A three-state model of the C4–C5 π bond order in thiazole, bounded by hand

Thiazole, C₃H₃NS, is the planar ring S–CH–N–CH–CH, numbered 1 to 5 in that order. The ring atoms lie on a circle in the yz plane, with z pointing from its centre to S1 and numbers increasing from +z towards +y, and outside bonds are radial. It has S1–C2 = 1.73, C2–N3 = 1.31, N3–C4 = 1.35, C4–C5 = 1.39, C5–S1 = 1.71 and C–H = 1.09 Å. Take the Coulomb Hamiltonian Ĥ of 6 π electrons (38 more are frozen) in 5 orbitals: π₁² π₂² π₃² of Hartree–Fock (RHF) in cc-pVDZ, and the 2 virtual π combinations closest to the STO-3G space. A is the C4–C5 π bond order, ½(u†v + v†u) summed over spin, for their atomic p_x orbitals u and v. Atomic orbitals are the valence STO-3G functions, projected on the active orbitals and Löwdin-orthogonalized.

Keep only the RHF determinant Φ and the normalized parts π₃² → π₄² of ĤΦ and π₂ → π₅ of AΦ. In that order, rounding defines a finite model. With rows separated by semicolons, the energy above Φ's, in 0.01 Eh, is
H = [0, 8, 0; 8, 62, 0; 0, 0, 51],
and A = 0.8105 + 0.01B, with
B = [0, 0, 20; 0, −93, 0; 20, 0, −19].
Enclose ⟨B⟩ in the lowest eigenvector ψ of H, whose eigenvalue is E₀. Bounds are rounded outwards.

The bounds on s² and 2sΔ, and the second proof's energy U, are rounded up before they are used. Widths and the percentage come from the printed numbers.

Without its first row and column, H has Gershgorin discs that start at 62 and 51. By interlacing, its second eigenvalue is at least β = 51. The discs of B give −93 ≤ B ≤ 20. A trial vector with mean energy U and variance σ² is within an angle of ψ whose sine s obeys s² ≤ σ²/(σ² + (β − U)²). If B has mean b and variance Δ² in it, splitting ψ along and across it gives b − 2sΔ − s²(b + 93) ≤ ⟨B⟩ ≤ b + 2sΔ + s²(20 − b).

Φ itself has U = b = 0, σ² = 8² = 64 and Δ² = 20² = 400. So s² ≤ 64/(64 + 51²) ≈ 0.0241, 2sΔ ≤ 6.21, and ⟨B⟩ lies in [−9, 7].

First-order perturbation theory gives (1, −8/62, 0/51), and 20 times that rounds to v = (20, −3, 0). Then v·v = 409, Hv = (−24, −26, 0) and Bv = (0, 279, 400), so U = −402/409 ≈ −0.98289, σ² = 1252/409 − U² ≈ 2.0951, b = −837/409 ≈ −2.046 and Δ² = 237841/409 − b² ≈ 577.3. So s² ≤ 2.0951/(2.0951 + 51.983²) ≈ 0.000775, 2sΔ ≤ 1.34, and ⟨B⟩ lies in [−3.5, −0.6].

Correcting each entry but the first by its residual over H_ii − U gives (20, −3 + 28.9/63, 0/52), and 5 times that rounds to v = (100, −13, 0). Then v·v = 10169, Hv = (−104, −6, 0) and Bv = (0, 1209, 2000), so U = −10322/10169 ≈ −1.0150457, σ² = 10852/10169 − U² ≈ 0.036847, b = −15717/10169 ≈ −1.546 and Δ² = 5461681/10169 − b² ≈ 534.7. So s² ≤ 0.036847/(0.036847 + 52.015²) ≈ 1.37×10⁻⁵, 2sΔ ≤ 0.172, and ⟨B⟩ lies in [−1.72, −1.37].

Correcting each entry but the first by its residual over H_ii − U gives (100, −13 + 19.2/63, 0/52), and 5 times that rounds to v = (500, −63, 0). Then v·v = 253969, Hv = (−504, 94, 0) and Bv = (0, 5859, 10000), so U = −257922/253969 ≈ −1.01556489, σ² = 262852/253969 − U² ≈ 0.0036047, b = −369117/253969 ≈ −1.453 and Δ² = 134327881/253969 − b² ≈ 526.8. So s² ≤ 0.0036047/(0.0036047 + 52.016²) ≈ 1.34×10⁻⁶, 2sΔ ≤ 0.0532, and ⟨B⟩ lies in [−1.51, −1.40].

A second proof needs no gap. If H + λB − L is positive, its mean in ψ gives λ⟨B⟩ ≥ L − E₀ ≥ L − U, with U = −1.01556 from the last v. Each L is just under the lowest eigenvalue of H + λB, found numerically, at the best of 12 round λ of each sign. For λ = 0.002 and L = −1.01862 that matrix is [1.01862, 8, 0.04; 8, 62.83262, 0; 0.04, 0, 51.98062]. Eliminating from the last row up, exactly but shown rounded, leaves [1.018589, 8; 8, 62.83262], and finally 1.018589 − 8²/62.83262 ≈ 1×10⁻⁵. All pivots are positive, so ⟨B⟩ ≥ (−1.01862 + 1.01556)/0.002 = −1.53.

For λ = −0.002 and L = −1.01272 that matrix is [1.01272, 8, −0.04; 8, 63.19872, 0; −0.04, 0, 52.05072]. Eliminating from the last row up, exactly but shown rounded, leaves [1.012689, 8; 8, 63.19872], and finally 1.012689 − 8²/63.19872 ≈ 1×10⁻⁵. All pivots are positive, so ⟨B⟩ ≤ (−1.01272 + 1.01556)/(−0.002) = −1.42.

The two intervals are about equally wide. Together they put ⟨B⟩ in [−1.51, −1.42], and this model's ⟨A⟩ in [0.7954, 0.7963]. Diagonalization (uncertified) gives E₀ = −1.01562, a second eigenvalue of 51.0 against β = 51, and ⟨B⟩ = −1.475, of whose size the width is 6.1%. With all ¹A′ states of these orbitals, ⟨A⟩ would be 0.765; the bounds cover neither the truncation nor the rounding.